From density inequalities to an energy bound: Cm⁵¹⁺

Cm⁵¹⁺ (rhodium-like curium) has 45 electrons and a fixed nucleus, with H = Σᵢ(−½∇ᵢ² − 96/rᵢ) + W (continuum, nonrelativistic, atomic units), where W sums 1/rᵢⱼ over 990 pairs. A state with density ρ has kinetic energy T ≥ K∫ρ^(5/3) with K = 2.235 (Lieb–Thirring, with Frank, Hundertmark, Jex and Nam's constant), and ⟨W⟩ ≥ D(ρ) − C∫ρ^(4/3) with C = 1.68 (Lieb–Oxford), where D is the Hartree energy. Use them to bound Cm⁵¹⁺'s lowest energy E.

Bounds are rounded outwards (lower ones down, upper ones up). Gaps and percentages come from the printed numbers.

The Hartree–Fock determinant [Kr] 4d⁹ ²D gives E ≤ −26585. It has T = 26586 against K∫ρ^(5/3) = 19685, and a repulsion 360 below its Hartree energy against the allowance C∫ρ^(4/3) = 783 (ρ spherically averaged). So Lieb–Thirring gives away 6901, or 26% of T, and Lieb–Oxford 423.

Without W, Lieb–Thirring gives E ≥ −1.471 × 96² × 45^(1/3) ≥ −48220, where the exact shells give −96²(2/2 + 8/8 + 18/18 + 17/32) ≥ −32544. To keep W, use D(ρ) ≥ ∫Vρ − D(σ), which drops D(ρ − σ) ≥ 0. Here σ is a sum of Gaussians of charges q and radii a, with the potential V = Σq erf(r/a)/r. Then E ≥ 45μ − D(σ) + ∫min[Kρ^(5/3) − Cρ^(4/3) − (96/r − V + μ)ρ], minimized over ρ at each point. With (q, a) = (0.55, 0.0038), (3.4, 0.018), (11.7, 0.056), (29.2, 0.15) and μ = −140, E ≥ −40670. That is still 8126 below the bare shells.

Instead, apply Lieb–Thirring only to a share ε of T, just to tame the concave term, and keep the rest exact. As f(ρ) = εKρ^(5/3) − Cρ^(4/3) ≥ −C²ρ/(4εK), that costs about εT + 45C²/(4εK) = 26586ε + 14.2/ε, which suggests ε ≈ 0.023. The full bound is best at ε = 0.023, which leaves 45 electrons in h = −0.4885∇² − 96/r + V − C²/(0.092K), a shift of about 13.7. Then (q, a) = (1.2, 0.0088), (4.8, 0.034), (15.9, 0.092), (23.3, 0.25) gives D(σ) ≤ 5789.81 (the unrounded sum of self-energies near 65.3, 270, 1096, 866 and cross terms near 185, 233, 126, 878, 500, 1569) and, per electron, the lower bounds 1s² −4197.93, 2s² −815.73, 2p⁶ −792.49, 3s² −282.79, 3p⁶ −271.81, 3d¹⁰ −251.54, 4s² −137.41, 4p⁶ −132.39, 4d⁹ −123.38, so E ≥ −21673.68 − 5789.81 ≥ −27464.

A better line under f is a tangent to its convex envelope g, taken at the local value of σ: f(ρ) ≥ g(σ) + g′(σ)(ρ − σ). For ε = 0.031, g = f above ρ = (C/(2εK))³ = 1782, where the determinant has about 12 electrons. Now h = −0.4845∇² − 96/r + V + g′(σ), with (q, a) = (0.19, 0.0049), (1.2, 0.011), (4.8, 0.036), (15.9, 0.093), (23.1, 0.25). The tables give its terms at a few radii (adding V's parts as rounded), and then its filled levels beside the unscreened ones.

r | σ | V | g′(σ)
0.01 | 96200 | 19 + 96 + 147 + 192 + 104 = 558 | 140
0.02 | 23200 | 9 + 59 + 136 + 190 + 104 = 498 | 30.0
0.05 | 5600 | 4 + 24 + 91 + 176 + 103 = 398 | −3.36
0.1 | 1350 | 2 + 12 + 48 + 139 + 99 = 300 | −10.2
0.2 | 175 | 0.9 + 6.0 + 24.0 + 79.3 + 85.7 = 195.9 | −10.2
0.5 | 4.86 | 0.4 + 2.4 + 9.6 + 31.8 + 46.0 = 90.2 | −10.2

subshell | electrons | −96²/(1.938n²) | determinant's orbital energy | level ≥
1s | 2 | −4755 | −4151 | −4107.16
2s | 2 | −1189 | −809 | −806.14
2p | 6 | −1189 | −786 | −785.88
3s | 2 | −528 | −275 | −278.93
3p | 6 | −528 | −264 | −268.89
3d | 10 | −528 | −244 | −250.06
4s | 2 | −297 | −128 | −134.14
4p | 6 | −297 | −122 | −129.42
4d | 9 | −297 | −113 | −120.80

With D(σ) ≤ 5792.79 (the unrounded sum of self-energies near 2.94, 52.2, 255, 1084, 852 and cross terms near 21.4, 28.3, 36.6, 19.8, 173, 230, 125, 864, 495, 1554) and ∫[σg′(σ) − g(σ)] ≤ 192.85, E ≥ −21345.68 − 5792.79 − 192.85 ≥ −27332. Other shares, with σ refitted, give:

ε | constant shift: E ≥ | tangent: E ≥ | gain
0.008 | −28216 | −28214 | 2
0.02 | −27474 | −27404 | 70
0.06 | −28140 | −27460 | 680
0.1 | −29285 | −27745 | 1540

Evaluating each step in the determinant splits the gap (uncertified):

step | constant, ε = 0.023 | tangent, ε = 0.031
Lieb–Oxford | 423 | 423
Lieb–Thirring on εT | 159 | 214
replacing f by a line | 287 | 102
D(ρ − σ) | 1 | 1
the rest (orbital relaxation, mesh and rounding) | 9 | 7

The pointwise, constant and tangent bounds miss the determinant by 53%, 3.3% and 2.8% of its energy. In the last, Lieb–Oxford causes 57% of the gap. The bound −27332 closes 87% of the bare shells' gap. Onsager's smearing, which needs no share of T, gives the best bound, E ≥ −26926. The pointwise, constant and tangent bounds took 0.4, 0.8 and 5 seconds, but the constant one started from the σ of Onsager's bound, which took 4.